Cluster expansion of a lattice gas on the triangular lattice: how to share the energy among clusters

The infinite triangular lattice consists of the integer points (x, y), with metric R² = x² + xy + y². Each site has an occupation n = 0 or 1, and H = Σ V nᵢnⱼ + Σ W nᵢnⱼnₖ − Σ μ nᵢ, counting each pair once, with couplings labelled by symmetry class. W acts on every image of the equilateral triangle (0,0), (1,0), (0,1) (2 per site).

class | R² | example | pairs per site
1 | 1 | (0,0) to (1,0) | 3
3 | 4 | (0,0) to (2,0) | 3

Bound the ground-state energy per site, E₀, for (V₁, V₃, W, μ) = (3, 3, −1, 15), (8, 5, −1, 41) and (10, −3, 3, 16).

With spatial averages θ = ⟨n⟩, P = ⟨nᵢnⱼ⟩ and T = ⟨nᵢnⱼnₖ⟩, the energy per site is E = 3V₁P₁ + 3V₃P₃ + 2WT − μθ. If a cluster's energy ε averages to E over its symmetry images, then E₀ ≥ min ε. Equal shares divide each coefficient by the number of such terms in the cluster. Optimized shares, from a linear program, move weight between terms that are congruent under the lattice's symmetries. Consistent marginals also allow differences of congruent products that are not in H, which average to zero too. Every bound is checked exactly on all states. The clusters need not be nested, and a site's letter also stands for its value.

sites | cluster | terms in θ, P₁, P₃, T | states up to symmetry
7 | a (1,0), b (2,0), c (0,1), d (1,1), e (2,1), f (0,2), g (1,2) | 7, 12, 3, 6 | 26
8 | a (1,−1), b (0,0), c (1,0), d (2,0), e (−1,1), f (0,1), g (1,1), k (0,2) | 8, 13, 6, 6 | 84
9 | a (0,0), b (1,0), c (2,0), d (0,1), e (1,1), f (2,1), g (0,2), k (1,2), l (2,2) | 9, 16, 7, 8 | 168
13 | a (2,−1), b (0,0), c (1,0), d (2,0), e (3,0), f (0,1), g (1,1), k (2,1), l (−1,2), m (0,2), o (1,2), p (2,2), r (0,3) | 13, 24, 15, 12 | 828

The 7-site cluster can be checked by hand. The table below lists its states up to symmetry, with their sums of the terms in θ, P₁, P₃, T, and their energies.
For (3, 3, −1, 15), equal shares for (θ, P₁, P₃, T) are (−15/7, 3/4, 3, −1/3), which gives ε₁ ≥ −45/7. Adding (13/42)(a + b + c + e + f + g) − (13/7)d − (11/12)(ab + ac + be + cf + eg + fg) + (11/12)(ad + bd + cd + de + df + dg) + (1/3)(abc + abe + acf + beg + cfg + efg) − (1/3)(ade + adf + bcd + bdg + cdg + def), which averages to 0, gives ε₁′ ≥ −11/2.
For (8, 5, −1, 41), equal shares are (−41/7, 2, 5, −1/3), which gives ε₂ ≥ −123/7. Adding (79/84)(a + b + c + e + f + g) − (79/14)d − (13/6)(ab + ac + be + cf + eg + fg) + (13/6)(ad + bd + cd + de + df + dg) + (1/3)(abc + abe + acf + beg + cfg + efg) − (1/3)(ade + adf + bcd + bdg + cdg + def), which averages to 0, gives ε₂′ ≥ −59/4.
For (10, −3, 3, 16), equal shares are (−16/7, 5/2, −3, 1), which gives ε₃ ≥ −71/7. Adding (1/28)(a + b + c + e + f + g) − (3/14)d + (5/4)(ab + ac + be + cf + eg + fg) − (5/4)(ad + bd + cd + de + df + dg), which averages to 0, gives ε₃′ ≥ −15/2.

abcdefg | sums of its terms | 84ε₁ | 6ε₁′ | 21ε₂ | 12ε₂′ | 14ε₃ | 4ε₃′
0000000 | 0, 0, 0, 0 | 0 | 0 | 0 | 0 | 0 | 0
0000001 | 1, 0, 0, 0 | −180 | −11 | −123 | −59 | −32 | −9
0000011 | 2, 1, 0, 0 | −297 | −23 | −204 | −120 | −29 | −3
0000110 | 2, 0, 0, 0 | −360 | −22 | −246 | −118 | −64 | −18
0000111 | 3, 2, 0, 0 | −414 | −33 | −285 | −177 | −26 | 3
0001000 | 1, 0, 0, 0 | −180 | −24 | −123 | −138 | −32 | −10
0001001 | 2, 1, 0, 0 | −297 | −25 | −204 | −147 | −29 | −14
0001011 | 3, 3, 0, 1 | −379 | −29 | −250 | −162 | 23 | 1
0001110 | 3, 2, 0, 0 | −414 | −28 | −285 | −160 | −26 | −18
0001111 | 4, 5, 0, 2 | −461 | −33 | −296 | −177 | 75 | 16
0010100 | 2, 0, 1, 0 | −108 | −4 | −141 | −58 | −106 | −30
0010101 | 3, 1, 1, 0 | −225 | −16 | −222 | −119 | −103 | −24
0010111 | 4, 3, 1, 0 | −279 | −25 | −261 | −174 | −65 | −3
0011100 | 3, 2, 1, 0 | −162 | −8 | −180 | −96 | −68 | −30
0011101 | 4, 4, 1, 1 | −244 | −14 | −226 | −115 | −16 | −15
0011111 | 5, 7, 1, 3 | −291 | −19 | −237 | −132 | 85 | 19
0110001 | 3, 0, 0, 0 | −540 | −33 | −369 | −177 | −96 | −27
0110011 | 4, 2, 1, 0 | −342 | −26 | −303 | −176 | −100 | −18
0110110 | 4, 2, 2, 0 | −90 | −10 | −198 | −120 | −142 | −30
0110111 | 5, 4, 2, 0 | −144 | −17 | −237 | −171 | −104 | −9
0111001 | 4, 3, 0, 0 | −531 | −33 | −366 | −177 | −23 | −22
0111011 | 5, 6, 1, 2 | −326 | −20 | −272 | −134 | 36 | 0
0111110 | 5, 6, 2, 2 | −74 | −2 | −167 | −74 | −6 | −12
0111111 | 6, 9, 2, 4 | −121 | −7 | −178 | −91 | 95 | 22
1110111 | 6, 6, 3, 0 | 54 | −6 | −171 | −162 | −108 | 0
1111111 | 7, 12, 3, 6 | 84 | 6 | −84 | −48 | 154 | 44

For (3, 3, −1, 15), take particles only where x − y ≡ 0 mod 3 (3-site √3×√3 cell). Its moments (θ, P₁, P₃, T) are (1/3, 0, 0, 0), so E₀ ≤ −5. The table gives a lowest state of each cluster under equal shares, and its lower bounds. Gaps, in brackets, are relative to the ordering energy (a uniformly random configuration’s energy minus this one’s), −13/4 + 5 = 7/4. An entry “same” repeats the bound to its left.

sites | lowest state | equal | optimized | marginals
7 | 0110001 | −45/7 (82%) | −67/12 (33%) | −11/2 (29%)
8 | 00101001 | −45/8 (36%) | −5 | same
9 | 100110011 | −73/12 (62%) | −5 | same
13 | 1100101010011 | −105/13 (176%) | −5 | same

So E₀ = −5. On 7 sites equal shares pick 0110001, which, averaged over the cluster's symmetries, gives ⟨d⟩ = 0 but ⟨a⟩ = 1/2, although these are congruent. On 7 sites optimized shares still allow 0000111 (1/4), 0001111 (1/2) and 0110001 (1/4), which give ⟨ade⟩ = 1/12 but ⟨abc⟩ = 1/8.

For (8, 5, −1, 41), take vacancies only where x − y ≡ 0 mod 3 (3-site √3×√3 cell). Its moments are (2/3, 1/3, 1/3, 0), so E₀ ≤ −43/3. Gaps, in brackets, are relative to the ordering energy, −11 + 43/3 = 10/3.

sites | lowest state | equal | optimized | marginals
7 | 0110001 | −123/7 (97%) | −89/6 (15%) | −59/4 (13%)
8 | 10011101 | −1761/104 (78%) | −43/3 | same
9 | 100110011 | −151/9 (73%) | −43/3 | same
13 | 1100101010011 | −287/13 (232%) | −43/3 | same

So E₀ = −43/3.

For (10, −3, 3, 16), take particles only where y ≡ 0 mod 2 (2-site cell). Its moments are (1/2, 1/6, 1/2, 0), so E₀ ≤ −15/2. Gaps, in brackets, are relative to the ordering energy, −2 + 15/2 = 11/2. Consistent marginals gain nothing over optimized shares on these clusters.

sites | lowest state | equal | optimized
7 | 0110110 | −71/7 (48%) | −15/2
8 | 11011011 | −153/13 (78%) | −15/2
9 | 101000101 | −853/63 (110%) | −15/2
13 | 1100101010011 | −112/13 (20%) | −15/2

So E₀ = −15/2. On 7 sites equal shares pick 0110110, which gives ⟨ad⟩ = 0 but ⟨ab⟩ = 1/3.

The linear programs for the two largest clusters took 0.08 s on 9 sites and 0.4 s on 13 sites.